Closed-walk bounds for the Kitaev model on a partly bond-decorated hyperhoneycomb lattice, K = (3, 2)

Spins 1/2, with their three Pauli matrices Γ, sit on the infinite hyperhoneycomb lattice with an extra site on each bond of one kind. Its 3D cell has six sites (A1 to A4, B1, B2), and A2(0,1,0) is A2 shifted by (0,1,0) cells. Each cell's eight bonds form two symmetry classes:
class 1, K₁ = 3: A1–B1, A2–B2, A3–B1, A4–B2 (making three-site paths)
class 2, K₂ = 2: A1–A2, A1–A2(0,1,0), A3–A4(0,0,1), A3–A4(−1,0,1) (original bonds, making chains)
A site uses a different Γ for each of its bonds in H = Σ K ΓᵢΓⱼ. Bound the ground-state energy per site, e, without assuming a flux sector.

Bounds are rounded outwards (lower ones down, upper ones up). Gaps come from the printed bounds.

Kitaev's mapping turns H into free Majorana fermions with conserved bond signs uᵢⱼ = −uⱼᵢ = ±1. For the best signs, e = −⟨|ε|⟩/2, averaged over the eigenvalues ε of Mᵢⱼ = iKuᵢⱼ. Row sums show |ε| ≤ 7. The moments μₙ = ⟨εⁿ⟩ count closed walks, and odd loops cancel against their reverses. Let w₁, w₂, w₃, w₄ be the mean product of iu around these loops, from −1 (π flux) to 1:
w₁: A1–A2–B2–A4–A3(1,0,−1)–A4(1,0,0)–B2(1,0,0)–A2(1,0,0)–A1(1,0,0)–B1(1,0,0)–A3(1,0,0)–A4(0,0,1)–A3–B1, four 14-site loops a cell
w₂: A1–A2–B2–A4–A3(1,0,−1)–A4(1,0,0)–B2(1,0,0)–A2(1,0,0)–A1(1,0,0)–A2(1,1,0)–B2(1,1,0)–A4(1,1,0)–A3(1,1,−1)–A4(0,1,0)–B2(0,1,0)–A2(0,1,0), two 16-site loops a cell
w₃: A1–A2–B2–A4–A3(1,0,−1)–A4(1,0,0)–A3(2,0,−1)–A4(2,0,0)–B2(2,0,0)–A2(2,0,0)–A1(2,0,0)–B1(2,0,0)–A3(2,0,0)–A4(1,0,1)–A3(1,0,0)–A4(0,0,1)–A3–B1, four 18-site loops a cell
w₄: A1–A2–B2–A4–A3(1,0,−1)–A4(1,0,0)–B2(1,0,0)–A2(1,0,0)–A1(1,0,0)–A2(1,1,0)–A1(1,1,0)–B1(1,1,0)–A3(1,1,0)–A4(0,1,1)–A3(0,1,0)–B1(0,1,0)–A1(0,1,0)–A2(0,1,0), four 18-site loops a cell
With ΣK² = 17 at A1 and 18 at B1,
  μ₂ = 52/3
  μ₄ = 472
  μ₆ = 44032/3
  μ₈ = 1466912/3
  μ₁₀ = 16996224
  μ₁₂ = 607915840
  μ₁₄ = 22195047680 + 7838208w₁
  μ₁₆ = 822995332608 + 1307860992w₁ + 17915904w₂
  μ₁₈ = 92668045586944/3 + 130576707072w₁ + 3466727424w₂ + 161243136w₃ + 161243136w₄

Cauchy–Schwarz gives e ≥ −√μ₂/2 ≥ −2.0817. An even polynomial that touches t = |ε| from above at 5/2 and 11/2 uses more:
  940775 + 242124t² − 5552t⁴ + 64t⁶ − 901120t = (2t − 5)²(2t − 11)²(311 + 64t + 4t²) ≥ 0.
Averaging gives 901120⟨|ε|⟩ ≤ 10369189/3 for any flux. So e ≥ −10369189/5406720 > −1.9179.

For a trial sector, take u = 1 along each bond as listed, but −1 on A1–A2(0,1,0), repeated in every cell. Then w₁ = 1, w₂ = 1, w₃ = 1 and w₄ = 1, and this sector has μ₄ = 472 and μ₆ = 44032/3. Hölder's inequality gives e ≤ −√(μ₂³/μ₄)/2 ≤ −1.6608, and polynomials under |ε| of degree 8, 12, 16, 20 and 32 give −1.7834, −1.8168, −1.8381, −1.8478 and −1.8575. An uncertified band sum is −1.8635.

Any even polynomial above |ε| on [0, 7] bounds e from below once every loop is given its worst flux. A linear program picks one of each degree, and Sturm's theorem checks it. The last two columns describe the uncertified optimum, and like the gap they use the loop relations.
degree | loop types | e ≥ | with loop relations | relative gap to −1.8575 | touches at t | w₁, w₂, w₃, w₄
2 | 0 | −2.0817 | −2.0817 | 12% | 4.2 | –
4 | 0 | −1.9852 | −1.9852 | 6.9% | 3.5, 7.0 | –
6 | 0 | −1.9167 | −1.9167 | 3.2% | 2.4, 5.7 | –
8 | 0 | −1.9015 | −1.9015 | 2.4% | 2.1, 5.3, 7.0 | –
10 | 0 | −1.8829 | −1.8829 | 1.4% | 1.6, 4.4, 6.1 | –
12 | 0 | −1.8780 | −1.8780 | 1.1% | 1.4, 4.1, 5.9, 7.0 | –
14 | 1 | −1.8735 | −1.8735 | 0.86% | 1.3, 3.8, 5.4, 6.3 | 1
16 | 2 | −1.8723 | −1.8720 | 0.78% | 1.2, 3.6, 5.1, 6.1, 7.0 | 1, 1
18 | 4 | −1.8706 | −1.8701 | 0.68% | 1.1, 3.1, 4.5, 5.8, 6.4 | 1, 1, 1, 1
20 | 6 | −1.8700 | −1.8692 | 0.63% | 1.1, 2.8, 4.3, 5.6, 6.3, 7.0 | 1, 1, 1, 1
Two loops of type 1 merge into one of type 2, whose sign is their product. That relation requires 2w₁ − w₂ ≤ 1. Without the relations, the optimum at degree 16 has w₁ = 1 and w₂ = −1, which makes the left side 3.

The best lower bound is the table's entry for degree 20 with loop relations, from a separate polynomial that isn't printed. So −1.8692 ≤ e ≤ −1.8575. The 0.0117 between the bounds is too wide for this energy argument to fix the sign of w₁, w₂ or w₃. Only w₁, w₂ and w₃ were tested in this way.